Electron capture from Li²⁺ (n = 3) into N⁶⁺ (n = 6)

An electron in ℝ³ has H = −½Δ − 7/r_A − 3/r_B in atomic units, with A and B fixed R apart. In ξ = (r_A+r_B)/R and η = (r_B−r_A)/R, the level 6hδ of NLi⁹⁺ has axial angular momentum m = 2, no node in ξ and 3 nodes in η, and 7iδ has one more in η (the names are those of the united atom). How close do their energies E come for 15 ≤ R ≤ 22?

Bounds are rounded outwards (lower ones down, upper ones up). Percentages and the tables' bounds on the gap come from the printed numbers.

A's n = 6 parabolic state with n₁ = 0, n₂ = 3 has E ≈ −49/72 − 3/R − 81/(7R²) − 1026/(49R³), and B's n = 3 state with n₂ = 0 has E ≈ −1/2 − 7/R + 28/R³. To order 1/R these uncertified curves meet at 4/(13/72) = 22.2, and with all their terms at 17.7. Their combinations have 3 + 0 = 3 or 4 nodes in η.

With E = −2p²/R², 2r_Ar_B(H−E) is the sum of X = −∂(ξ²−1)∂ + 4/(ξ²−1) + p²(ξ²−1) − 10Rξ on ξ > 1 and Y = −∂(1−η²)∂ + 4/(1−η²) + p²(1−η²) − 4Rη on |η| < 1. Both levels use X's lowest eigenvalue α, with Y's fourth or fifth β. Those never coincide, so 6hδ and 7iδ can't cross. As α + β grows with p and vanishes at a level, the level is above a trial energy exactly when α + β > 0 there. On Laguerre and Legendre series, X and Y are diagonal plus a sum of squares. Dropping the squares beyond a cut gives exact floors under α and β, and zeroing the coefficients beyond it gives ceilings.
At R = 18 and p = 11.995, 6hδ has α ≤ −129.66 and β ≤ 129.54, so α + β ≤ −0.12, and 7iδ has α ≥ −129.67 and β ≥ 129.75, so α + β ≥ 0.08. In Y, 143.9(1−η²) − 72.00η crests at η = −0.25 with the value 152.9, 23.4 above 6hδ's β ≈ 129.5, so the electron has to tunnel from B to A.

At 18, cuts at N Laguerre and L Legendre terms give:
N | L | 6hδ | 7iδ | apart by at least | time
2 | 10 | [−1.30, −0.88] | [−1.29, −0.82] | overlap | 7 ms
2 | 12 | [−0.968, −0.887] | [−0.902, −0.867] | overlap | 8 ms
2 | 14 | [−0.921, −0.887] | [−0.902, −0.884] | overlap | 8 ms
3 | 16 | [−0.8901, −0.8889] | [−0.8879, −0.8873] | 0.001 | 9 ms
3 | 18 | [−0.88919, −0.88905] | [−0.88756, −0.88741] | 0.00149 | 10 ms
4 | 20 | [−0.88907, −0.88906] | [−0.88743, −0.88742] | 0.00163 | 10 ms

From 15 to 22 the two trade places. The last column has each one's probability (uncertified) of being on B's side of the crest in Y's potential.
R | 6hδ | 7iδ | gap ≤ | on B
15 | [−0.968, −0.967] | [−0.943, −0.942] | 0.026 | 0.94, 0.07
17.5 | [−0.8997, −0.8996] | [−0.8956, −0.8955] | 0.0042 | 0.91, 0.09
17.9 | [−0.8910, −0.8909] | [−0.8892, −0.8891] | 0.0019 | 0.63, 0.37
18 | [−0.889065, −0.889064] | [−0.887428, −0.887427] | 0.00164 | 0.42, 0.58
18.1 | [−0.8874, −0.8873] | [−0.8856, −0.8855] | 0.0019 | 0.23, 0.77
18.5 | [−0.8815, −0.8814] | [−0.8775, −0.8774] | 0.0041 | 0.02, 0.98
22 | [−0.844, −0.843] | [−0.818, −0.817] | 0.027 | <0.01, >0.99

A table says nothing between its rows, but the product RE falls as R grows, by the virial theorem. So on a stretch [x, y] the gap is at least (y × 7iδ's floor at y − x × 6hδ's ceiling at x)/y. For instance,
on [21.33, 22], (21.33×0.849 − 22×0.818)/22 ≥ 0.00514;
on [20.78, 21.33], (20.78×0.854 − 21.33×0.828)/21.33 ≥ 0.00397;
on [20.32, 20.78], (20.32×0.859 − 20.78×0.836)/20.78 ≥ 0.00398;
on [18.009, 18.025], (18.009×0.8889 − 18.025×0.88698)/18.025 ≥ 0.00113;
on [17.993, 18.009], (17.993×0.88919 − 18.009×0.88727)/18.009 ≥ 0.00113;
on [17.977, 17.993], (17.977×0.88948 − 17.993×0.88756)/17.993 ≥ 0.00112;
on [15.38, 15.82], (15.38×0.955 − 15.82×0.925)/15.82 ≥ 0.00343;
on [15, 15.38], (15×0.967 − 15.38×0.934)/15.38 ≥ 0.00910.
55 stretches prove a gap of at least 0.00100, 103 stretches (1.4 s) prove 0.00150, and 207 stretches (3.0 s) prove 0.00161. So the least gap is in [0.00161, 0.00164], which fixes it to 1.9%; its top end is 0.33% of Li²⁺'s n = 3 binding energy.

The slopes of the two series differ by 4/R² − 23.1/R³ − 147/R⁴ = 0.00698 at R = 18.0. With that, Landau–Zener theory (no bound) gives even odds of capture in one passage at the radial speed π(0.00164)²/(2 ln 2 × 0.00698) = 0.00087.